Is there a gap in a qubit chain with the moves 001 ↔ 100 and 011 ↔ 101 ↔ 110?

Each site of an infinite chain has the states |0⟩, |1⟩, and H = Σhᵢ, where hᵢ acts on 3 consecutive sites as P₁ + P₂ + (1/2)P₃, with orthogonal projectors on
P₁: 3|001⟩ − |100⟩
P₂: |011⟩ + 2|101⟩ − |110⟩
P₃: the span of |010⟩, |111⟩
Bound Δ, the infimum of the positive spectrum over all finite defects and domain walls between zero-energy states.

All bounds are rounded outwards (lower ones down, upper ones up). The percentage width comes from the printed bounds, as does the percentage after “at least”, which is rounded down.

The moves conserve the count N(1). Up to period 3, the repeating pattern on which no term acts is 0.

Upper bounds. H maps a finite defect in such patterns only to other shapes and positions of it, and any positive level among these is at least Δ (z is the Bloch phase per step, tried at ±1). A search of hundreds of defects for low levels gave these examples:
- …000 1 000… only hops, in steps of 2. On it 10H = 15 − 3z − 3z⁻¹. At z = 1 this is 9/10.
- …000 11 000… reaches more than 1000 shapes. Keeping 3, 10, 40, 200, 1000 of them, always adding the narrowest neighbour (widths up to 4, 11, 41, 201, 1001), and minimizing ⟨H²⟩/⟨H⟩, which ignores zero modes, gives Δ ≤ 0.864, 0.8201, 0.8201, 0.8201, 0.8201, the last at z = 1.

On 4 sites, h₁+h₂ splits the strings on which it acts into connected classes:
0001 0100: [[9,−3], [−3,6]]/10, characteristic polynomial 20x² − 30x + 9, eigenvalues (15 − 3√5)/20, (15 + 3√5)/20
0010 1000: [[14,−3], [−3,1]]/10, characteristic polynomial 20x² − 30x + 1, eigenvalues (15 − √205)/20, (15 + √205)/20
0011 0101 0110 1001 1010 1100: [[32,10,−5,−9,0,0], [10,35,−10,0,0,0], [−5,−10,10,0,10,−5], [−9,0,0,30,0,−9], [0,0,10,0,35,−10], [0,0,−5,−9,−10,8]]/30, characteristic polynomial 900x⁶ − 4500x⁵ + 8369x⁴ − 7032x³ + 2522x² − 272x + 4, eigenvalues 0.0174, 0.149, 0.662, 1.15, …
0111 1011 1101 1110: [[4,2,−1,0], [2,5,0,−1], [−1,0,5,−2], [0,−1,−2,4]]/6, characteristic polynomial (12x² − 18x + 5)², eigenvalues (9 − √21)/12 (×2), (9 + √21)/12 (×2)
1111: 1

On 5 sites, h₁+h₂+h₃ has these classes:
00001 00100 10000: [[9,−3,0], [−3,15,−3], [0,−3,1]]/10, characteristic polynomial 200x³ − 500x² + 282x − 9, eigenvalues 0.0339, 0.793, 1.67
00010 01000: [[14,−3], [−3,6]]/10, eigenvalues 1/2, 3/2
the 10 strings connected to 00011: eigenvalues 0.0579, 0.187, 0.797, 0.813, …
the 10 strings connected to 00111: eigenvalues 0.331, 0.408, 0.736, 1.07, …
01111 10111 11011 11101 11110: [[7,2,−1,0,0], [2,8,0,−1,0], [−1,0,6,0,−1], [0,−1,0,8,−2], [0,0,−1,−2,7]]/6, characteristic polynomial (6x − 5)(6x − 7)(2x − 3)(6x² − 15x + 8), eigenvalues (15 − √33)/12, 5/6, 7/6, 3/2, …
11111: 3/2

A short certificate, checked exactly, is M = 0.1{h₁,h₂} + 0.2{h₂,h₃} + 0.7{h₃,h₄} + 0.35{h₁,h₃} + 0.65{h₂,h₄} + {h₁,h₄} + ΣᵢΣ_P aᵢ(P) g(P) Pᵢ ≥ 0, where h = Σg(P) P:
projector | g | a₁, a₂, a₃, a₄ | g − Σa
P₁ | 1 | 0.06, 0.15, 0.05, 0.21 | 0.53
P₂ | 1 | 0.15, 0.6, 0.1, −0.38 | 0.53
P₃ | 1/2 | 0.15, 0.2, 0.35, −0.73 | 0.53
The anticommutators have total weight 1 at each distance up to 3, as in H², and farther terms commute and have products ≥ 0. So the translates of M add up to at most H² − 0.53H, and Δ ≥ 0.53.

Lower bounds. Let εₘ be the least nonzero level of m consecutive terms with open ends. Terms more than 2 apart commute, so their products are ≥ 0, and ‖h‖ ≤ 1. Squaring the block and adding its translates, as Knabe did, then gives Δ ≥ (mεₘ − 2²)/(m − 2), which no length below makes positive. More flexibly, a semidefinite program makes Σᵢⱼhᵢhⱼ/(m − |i − j|) − γΣhᵢ/m + Y⊗1 − 1⊗Y ≥ 0 on the block, where Y acts on the excited states of m − 1 terms, within each class of strings that they connect. Over all translates Y cancels and only distant products are missing, so H² ≥ γH and Δ ≥ γ.
m | largest matrix | εₘ ≥ | in the class of | unknowns in Y | γ | seconds
3 | 10 | 0.0339 | 00001 | 38 | 0.576 | 0.06
4 | 20 | 0.0356 | 000010 | 135 | 0.709 | 0.07
5 | 35 | 0.0356 | 0000001 | 484 | 0.795 | 0.2
6 | 70 | 0.0357 | 00000010 | 1767 | 0.806 | 1
7 | 126 | 0.0357 | 000000001 | 6546 | 0.8173 | 30
8 | 252 | 0.0357 | 0000000010 | – | not run | 0.08

What mattered at m = 6. Each version of that inequality is limited by a worst block state (uncertified), whose products at distance 0, 1, … add up to about the best γ, in units of its energy. With Y = 0 it has 38, 58, 2, 2, <1, ≈0% of its energy on successive terms, whereas Y forces equal shares.
version | % of its energy in the leading parts of h | products by distance | γ
Y = 0 | P₃: 60, P₁: 40 | 0.701, −0.722, −0.090, ≈0, ≈0, ≈0 | none
no products beyond distance 2 | P₁: 78, P₃: 22 | 0.892, −0.042, −0.237 | 0.613
full | P₁: 87, P₃: 13 | 0.934, −0.002, −0.259, 0.054, 0.073, 0.007 | 0.806

So 0.8173 ≤ Δ ≤ 0.8201, a width of 0.34% of the upper bound. The level ε₈ ≤ 0.0358, with 34, 61, 2, 3, <1, <1, ≈0, ≈0% of its energy on successive terms, lies at least 95% below Δ: the ends put it inside the bulk gap.